Density-matrix bounds for methyl hydroperoxide (CH₃OOH) as the C–O1 bond stretches, (6e, 6o)

The model geometry is Cs, with these bond lengths in Å: C–O1 1.40; O1–O2 1.43; C–H1, C–H2 1.09; C–H3 1.09; O2–H4 0.97. Angles: O2–O1–C 109°, H3–C–O1 104°, H1–C–O1 111°, H4–O2–O1 102°. Dihedrals: H1–C–O1–O2 61°, O2–O1–C–H3 180°, H4–O2–O1–C 180°. From there C–O1 is set to r = 1.2, 1.4, 1.7, 2, 2.4, 2.8 and 3.5 Å, the pieces moving rigidly. At each point H is the Coulomb Hamiltonian of 6 electrons in the 6 natural orbitals of a ¹A′ CASSCF/def2-SVP solution, with 10 inner orbitals (8 a′, 2 a″) kept full. This finite model is defined by its integrals in double precision, and its lower bounds say nothing about the continuum.

Orbitals at 1.4 Å (Cs labels; main atomic weights):
1 (a′): σ(C–O, C–H); H1/H2 1s 37%, C 2s 30%, C 2p 22%
2 (a″): σ(C–H1, C–H2); C 2p 54%, H1/H2 1s 45%
3 (a′): σ(C–O1); O1 2p 54%, C 2p 34%
4 (a′): σ*(C–O1); C 2s 29%, C 2p 27%, O1 2p 20%
5 (a″): σ*(C–H1, C–H2); H1/H2 1s 52%, C 2p 38%
6 (a′): σ*(C–O, C–H); H1/H2 1s 41%, C 2p 36%

E(r) is H's lowest singlet eigenvalue, in millihartree (mEh) from −189.650 hartree. The correlation energy will mean its depth below the restricted Hartree–Fock solution of H that is reached from Φ, the closed-shell determinant of these orbitals with most weight in that state. How do the lower bounds hold up along this path, and do MP2 or coupled cluster fall below them?

Energy bounds are rounded outwards (lower ones down, upper ones up), and MP2, CCSD and CCSD(T) energies towards E. The bounds' gaps, and the percentages that follow, come from the printed numbers.

⟨H⟩ is linear in the one- and two-electron density matrices (the moments), so its minimum under conditions that every state obeys is a lower bound, here certified in interval arithmetic. The minimizing moments are called the optimum. With annihilators a, occupations n = a†a and their total N, ⟨B†B⟩ ≥ 0 for any linear combination B of monomials aa (D), a†a† (Q) or a†a (G). For aaa (T1) or a†aa (T2), the three-electron terms cancel in ⟨B†B + BB†⟩ ≥ 0. The moments are spin-invariant, and obey the sum rules ⟨X(N − 6)⟩ = ⟨XS_z⟩ = 0 for X = 1 or a†a.

Full CI gives the trial state Ψ (¹A′), which is numerically exact, so the gaps below are the lower bounds' own slack.
r | natural occupations | weight of Φ | correlation energy | E ≤
1.2 Å | 1.99 1.98 1.98 0.02 0.02 0.01 | 0.98 | 52.4 | −12.895
1.4 Å | 1.98 1.98 1.98 0.02 0.02 0.02 | 0.97 | 60.3 | −60.599
1.7 Å | 1.98 1.98 1.94 0.06 0.02 0.02 | 0.95 | 75.1 | −31.494
2 Å | 1.98 1.98 1.85 0.15 0.02 0.02 | 0.91 | 96.8 | 13.883
2.4 Å | 1.98 1.98 1.62 0.38 0.02 0.02 | 0.79 | 141 | 52.250
2.8 Å | 1.98 1.98 1.36 0.64 0.02 0.02 | 0.67 | 191 | 66.992
3.5 Å | 1.98 1.98 1.12 0.88 0.02 0.02 | 0.55 | 255 | 72.655

Lower bounds, with each gap as a share of the correlation energy:
r | DQ | DQG | DQG+T1 | DQG+T1+T2
1.2 Å | −123.7 (211%) | −15.80 (5.5%) | −13.279 (0.73%) | −12.928 (0.063%)
1.4 Å | −194.1 (221%) | −64.12 (5.8%) | −61.131 (0.88%) | −60.649 (0.083%)
1.7 Å | −182.5 (201%) | −35.66 (5.5%) | −32.303 (1.1%) | −31.569 (0.10%)
2 Å | −140.0 (159%) | 9.11 (4.9%) | 12.852 (1.1%) | 13.786 (0.10%)
2.4 Å | −111.7 (116%) | 47.02 (3.7%) | 51.258 (0.70%) | 52.155 (0.067%)
2.8 Å | −105.1 (90%) | 61.67 (2.8%) | 66.184 (0.42%) | 66.918 (0.039%)
3.5 Å | −107.3 (71%) | 67.52 (2.0%) | 72.131 (0.21%) | 72.600 (0.022%)
mean seconds | 0.03 | 0.06 | 0.1 | 0.5

Next is the DQG optimum, uncertified. An eigenvalue is the least value of a condition's mean square over B with coefficients of norm 1 (– if above −10⁻⁵).
r | DQG gap | largest difference from Ψ's occupations | T1 eigenvalue | T2 eigenvalue | gap closed by T1
1.2 Å | 2.905 | 0.0021 | −0.0021 | −0.0030 | 87%
1.4 Å | 3.521 | 0.0026 | −0.0026 | −0.0037 | 85%
1.7 Å | 4.166 | 0.0029 | −0.0034 | −0.0048 | 81%
2 Å | 4.773 | 0.0033 | −0.0041 | −0.0064 | 78%
2.4 Å | 5.23 | 0.0036 | −0.0054 | −0.0077 | 81%
2.8 Å | 5.322 | 0.0037 | −0.0062 | −0.0087 | 85%
3.5 Å | 5.135 | 0.0035 | −0.0064 | −0.0093 | 90%

At 1.4 Å, Ψ has the leading weights |222000⟩ 0.971, |220200⟩ 0.0052, |202020⟩ 0.0042 (digits are occupations of that point's natural orbitals, in order). The DQG optimum violates T2, for example on orbitals 1 [σ(C–O, C–H)], 2 [σ(C–H1, C–H2)], 3 [σ(C–O1)] and 6 [σ*(C–O, C–H)]. Take B₁ = a†₁↓a₆↑a₂↑, B₂ = a†₂↓a₆↑a₃↑ and B₃ = a†₂↓a₆↑a₁↑ (braces are anticommutators).
rounded mean of | Ψ | DQG
{B₁†, B₁} = (1−n₁↓)n₂↑n₆↑ + n₁↓(1−n₂↑)(1−n₆↑) = n₁↓ − n₁↓n₂↑ − n₁↓n₆↑ + n₂↑n₆↑ | 0.0080 | 0.0089
{B₂†, B₂} = (1−n₂↓)n₃↑n₆↑ + n₂↓(1−n₃↑)(1−n₆↑) | 0.0094 | 0.0067
{B₃†, B₃} = n₁↑(1−n₂↓)n₆↑ + (1−n₁↑)n₂↓(1−n₆↑) | 0.0045 | 0.0041
{B₁†, B₂} = [n₆↑ + (1−n₆↑)]a†₂↑a†₂↓a₃↑a₁↓ = a†₂↑a†₂↓a₃↑a₁↓ | −0.0011 | −0.0002
{B₁†, B₃} = −[n₆↑ + (1−n₆↑)]a†₂↑a†₂↓a₁↓a₁↑ = −a†₂↑a†₂↓a₁↓a₁↑ | −0.0034 | −0.0044
{B₂†, B₃} = [(1−n₂↓)n₆↑ − n₂↓(1−n₆↑)]a†₃↑a₁↑ = −(n₂↓ − n₆↑)a†₃↑a₁↑ | −0.0037 | −0.0052
For B = B₁ + B₂ + 2B₃, the last column gives ⟨B†B + BB†⟩ = 0.0089 + 0.0067 + 4×0.0041 − 2×0.0002 − 4×0.0044 − 4×0.0052 = −0.0068, against 0.0048 in Ψ. Alone, this 3×3 block gives E ≥ −64.04, closing 2.3% of the gap.

That optimum also violates T1, for example on orbitals 1 [σ(C–O, C–H)], 2 [σ(C–H1, C–H2)] and 5 [σ*(C–H1, C–H2)]. Take B₁ = a₅↑a₁↓a₁↑ and B₂ = a₅↑a₂↓a₂↑.
rounded mean of | Ψ | DQG
{B₁†, B₁} = n₁↑n₁↓n₅↑ + (1−n₁↑)(1−n₁↓)(1−n₅↑) = 1 − n₁↑ − n₁↓ − n₅↑ + n₁↑n₁↓ + n₁↑n₅↑ + n₁↓n₅↑ | 0.0083 | 0.0100
{B₂†, B₂} = n₂↑n₂↓n₅↑ + (1−n₂↑)(1−n₂↓)(1−n₅↑) | 0.0021 | 0.0006
{B₁†, B₂} = [n₅↑ + (1−n₅↑)]a†₁↑a†₁↓a₂↓a₂↑ = a†₁↑a†₁↓a₂↓a₂↑ | 0.0034 | 0.0044
In the last column the cross term's size exceeds the Cauchy–Schwarz limit √(0.0100×0.0006) = 0.0024. For B = B₁ − 2B₂, ⟨B†B + BB†⟩ = 0.0100 + 4×0.0006 − 4×0.0044 = −0.0052, against 0.0031 in Ψ. Alone, this 2×2 block gives E ≥ −64.05, closing 2.0% of the gap.

At 2.8 Å, where the DQG gap is largest in mEh, Ψ has the leading weights |222000⟩ 0.667, |220200⟩ 0.311, |112011⟩ 0.0051. The DQG optimum violates T1, for example on orbitals 1 [σ(C–H1, C–H2)], 3 [σ(C–O1)], 4 [σ*(C–O1)] and 6 [σ*(C–H1, C–H2)]. Take B₁ = a₆↑a₃↓a₃↑ and B₂ = a₄↑a₃↑a₁↓.
rounded mean of | Ψ | DQG
{B₁†, B₁} = n₃↑n₃↓n₆↑ + (1−n₃↑)(1−n₃↓)(1−n₆↑) = 1 − n₃↑ − n₃↓ − n₆↑ + n₃↑n₃↓ + n₃↑n₆↑ + n₃↓n₆↑ | 0.3205 | 0.3190
{B₂†, B₂} = n₁↓n₃↑n₄↑ + (1−n₁↓)(1−n₃↑)(1−n₄↑) | 0.0012 | −0.0001
{B₁†, B₂} = −[n₃↑ + (1−n₃↑)]a†₃↓a†₆↑a₄↑a₁↓ = −a†₃↓a†₆↑a₄↑a₁↓ | −0.0115 | −0.0251
The last column's −0.0001 for B₂ is already impossible, and the cross term makes it worse. For B = B₁ + 8B₂, ⟨B†B + BB†⟩ = 0.3190 − 64×0.0001 − 16×0.0251 = −0.0890, against 0.2133 in Ψ. Alone, this 2×2 block gives E ≥ 61.95, closing 5.3% of the gap.

That optimum also violates T2, for example on orbitals 1 [σ(C–H1, C–H2)], 3 [σ(C–O1)], 4 [σ*(C–O1)] and 6 [σ*(C–H1, C–H2)]. Take B₁ = a†₁↓a₃↓a₃↑ and B₂ = a†₆↑a₄↑a₃↑.
rounded mean of | Ψ | DQG
{B₁†, B₁} = (1−n₁↓)n₃↑n₃↓ + n₁↓(1−n₃↑)(1−n₃↓) = n₁↓ − n₁↓n₃↑ − n₁↓n₃↓ + n₃↑n₃↓ | 0.3204 | 0.3194
{B₂†, B₂} = n₃↑n₄↑(1−n₆↑) + (1−n₃↑)(1−n₄↑)n₆↑ | 0.0014 | −0.0001
{B₁†, B₂} = [n₃↑ + (1−n₃↑)]a†₃↓a†₆↑a₄↑a₁↓ = a†₃↓a†₆↑a₄↑a₁↓ | 0.0115 | 0.0251
The last column's −0.0001 for B₂ is already impossible, and the cross term makes it worse. For B = B₁ − 8B₂, ⟨B†B + BB†⟩ = 0.3194 − 64×0.0001 − 16×0.0251 = −0.0886, against 0.2260 in Ψ. Alone, this 2×2 block gives E ≥ 61.90, closing 4.3% of the gap.

At 3.5 Å, Ψ has the leading weights |222000⟩ 0.548, |220200⟩ 0.431, |112011⟩ 0.0042. The DQG optimum violates T1, for example on orbitals 1 [σ(C–H1, C–H2)], 3 [σ(C–O1)], 4 [σ*(C–O1)] and 6 [σ*(C–H1, C–H2)]. Take B₁ = a₄↓a₄↑a₁↑ and B₂ = a₆↓a₄↑a₃↑.
rounded mean of | Ψ | DQG
{B₁†, B₁} = n₁↑n₄↑n₄↓ + (1−n₁↑)(1−n₄↑)(1−n₄↓) = 1 − n₁↑ − n₄↑ − n₄↓ + n₁↑n₄↑ + n₁↑n₄↓ + n₄↑n₄↓ | 0.4404 | 0.4391
{B₂†, B₂} = n₃↑n₄↑n₆↓ + (1−n₃↑)(1−n₄↑)(1−n₆↓) | 0.0012 | 0.0000
{B₁†, B₂} = [n₄↑ + (1−n₄↑)]a†₁↑a†₄↓a₆↓a₃↑ = a†₁↑a†₄↓a₆↓a₃↑ | −0.0140 | −0.0299
In the last column B₂ has a mean square of about zero, which by Cauchy–Schwarz leaves no room for such a cross term. For B = B₁ + 9B₂, ⟨B†B + BB†⟩ = 0.4391 + 81×0.0000 − 18×0.0299 = −0.0991, against 0.2856 in Ψ. Alone, this 2×2 block, the better of two tried, gives E ≥ 67.88, closing 7.0% of the gap.

MP2, CCSD (iterated from the CISD amplitudes) and CCSD(T) are floating-point values for the same H, on the restricted Hartree–Fock solution that Φ relaxes to. A value below a lower bound is marked with the first rung that shows it. Unmarked values lie above E.
r | HOMO–LUMO gap (hartree) | MP2 | CCSD | CCSD(T)
1.2 Å | 1.26 | 0.9 | −12.789 | −12.861
1.4 Å | 1.25 | −44.0 | −60.431 | −60.550
1.7 Å | 0.94 | −8.5 | −31.11 | −31.399
2 Å | 0.64 | 47.9 | 14.69 | 14.003
2.4 Å | 0.42 | 108.6 | 53.60 | 51.96 < DQG+T1+T2
2.8 Å | 0.30 | 142.1 | 68.39 | 65.49 < DQG+T1
3.5 Å | 0.20 | 141.3 | 73.66 | 69.1 < DQG+T1
CCSD(T) is below this H's exact energy at 2.4 Å, 2.8 Å and 3.5 Å, at 3.5 Å by at least 72.600 − 69.1 = 3.5 mEh (1.4% of the correlation energy).

One point's lower bound and another's upper bound enclose E(3.5 Å) − E(1.4 Å), which the trial energies put at 133.254.
conditions | at least | at most | width over that
DQG | 67.52 − (−60.599) = 128.119 | 72.655 − (−64.12) = 136.775 | 6.5%
DQG+T1 | 72.131 − (−60.599) = 132.73 | 72.655 − (−61.131) = 133.786 | 0.79%
DQG+T1+T2 | 72.600 − (−60.599) = 133.199 | 72.655 − (−60.649) = 133.304 | 0.079%
DQG proves that 1.4 Å is the lowest of these points in this orbital space, whereas DQ cannot rule out 1.2 Å, 1.7 Å, 2 Å, 2.4 Å, 2.8 Å or 3.5 Å.